Closed-form bounds for a 2×8 ladder in the Hubbard model

The 16 sites have one orbital each, and the 22 bonds are 1–2–…–8, 9–10–…–16, 1–9, 2–10, 3–11, 4–12, 5–13, 6–14, 7–15 and 8–16. The Hamiltonian is H = −t Σ hᵢⱼ + U Σ nᵢ↑nᵢ↓, where hᵢⱼ = Σσ (c†ᵢσ cⱼσ + h.c.) hops along a bond. Here t = 1 and U = 1, so energies are in units of t.

We bracket E₀, the lowest energy of this finite lattice model with 16 electrons, from the bond graph and its spectrum. Working figures are rounded, while bounds come from interval arithmetic.

Bounds are rounded outwards (lower ones down, upper ones up), and working figures to the nearest. Gaps and percentages come from the printed bounds.

The graph is bipartite, with the eight sites 1, 3, 5, 7, 10, 12, 14 and 16 on one sublattice and eight on the other, so by Lieb's theorem the ground state has spin 0. Its adjacency matrix A has two zero eigenvalues, and the others are ±x, where y = x² solves y⁷ − 22y⁶ + 177y⁵ − 646y⁴ + 1102y³ − 864y² + 297y − 36 = 0. So x = 2.8794, 2.5321, 2, 1.3473, 0.8794, 0.6527 and 0.5321. Dropping the repulsion gives E₀ ≥ −2Σx ≥ −21.646.

Langer and Mattis's bound splits H − 4 by spin, into two copies of Tσ + 0.25Σsᵢ(nᵢσ − ½), where Tσ is one spin's hopping and sᵢ = 2nᵢ,−σ − 1 = ±1 is conserved. With s the diagonal matrix of those signs, each is at least −½tr√(A² + 0.0625 − 0.25(As + sA)). Changing sign on one sublattice reverses only the last term, so by concavity it can be dropped:
E₀ ≥ 4 − tr√(A² + 0.0625) ≈ 4 − 2(2.8902 + 2.5444 + 2.0156 + 1.3703 + 0.9142 + 0.6989 + 0.5879) − 2×0.25 = −18.5430, and the certified bound is E₀ ≥ −18.544.

Counting closed walks avoids the eigenvalues. From tr A² = 44, Jensen's inequality gives E₀ ≥ 4 − 16√(11/4 + 0.0625) ≥ −22.833. The graph has 22 bonds, 40 two-bond paths, 74 three-bond paths, 12 three-armed stars, seven 4-cycles, 24 tailed 4-cycles and six 6-cycles, so tr A⁴ = 2×22 + 4×40 + 8×7 = 260 and tr A⁶ = 2×22 + 12×40 + 6×74 + 12×12 + 48×7 + 12×24 + 12×6 = 1808. The Gauss rule with these moments of y = x² has nodes at the roots of 139y² − 1093y + 747, 0.75615 and 7.10716, with weights 10.97693 and 5.02307. It can only overestimate √(y + 0.0625), whose fourth derivative is negative, so E₀ ≥ −19.382, which recovers 80% of the 4.289 that Jensen lost.

For upper bounds, let the two spins fill the negative levels of −A with opposite staggered potentials ±Δ. At Δ = 0.1, with ω = √(x² + Δ²), each eigenvalue ±x contributes −x²/ω to the hopping energy and Δ/ω to the total staggered moment.

x | eigenvalues | ω | x²/ω | Δ/ω
2.8794 | 2 | 2.8811 | 2.8777 | 0.0347
2.5321 | 2 | 2.5341 | 2.5301 | 0.0395
2.0000 | 2 | 2.0025 | 1.9975 | 0.0499
1.3473 | 2 | 1.3510 | 1.3436 | 0.0740
0.8794 | 2 | 0.8851 | 0.8737 | 0.1130
0.6527 | 2 | 0.6603 | 0.6452 | 0.1514
0.5321 | 2 | 0.5414 | 0.5230 | 0.1847
0.0000 | 2 | 0.1000 | 0.0000 | 1.0000

The hopping energy is −21.5816, and the moment per site is m = 0.20590. Each site's double occupancy is (1 − mᵢ²)/4, and uneven moments only lower the total, so this spin-density wave's repulsion is at most 4(1 − m²) ≈ 3.8304, and E₀ ≤ −17.751. A self-consistent unrestricted determinant reaches −17.767, with |n↑ − n↓| = 0.26 (1, 8, 9, 16), 0.24 (2, 7, 10, 15), 0.23 (4, 5, 12, 13) and 0.09 (3, 6, 11, 14) on the sites in brackets.

A product of singlets puts the two-electron ground state on 1–9, 2–10, 3–11, 4–12, 5–13, 6–14, 7–15 and 8–16 (0.5 − √4.25 = −1.5616 each). The other 14 bonds average to zero, so E₀ ≤ −12.492.

With the unrestricted determinant, −18.544 ≤ E₀ ≤ −17.767, a gap of 4.4% of that state's binding energy from separate sites. Redoing the closed-form constructions at other U gives:

U | E₀ ≥ | ≤ spin-density wave | ≤ product of singlets | gap to the best of these
0.5 | −19.998 | −19.684 | −14.124 | 1.6%
2 | −16.133 | −14.147 | −9.888 | 14%
4 | −12.686 | −9.344 | −6.627 | 36%
8 | −8.662 | −5.247 | −3.777 | 65%
16 | −5.079 | −2.716 | −1.969 | 87%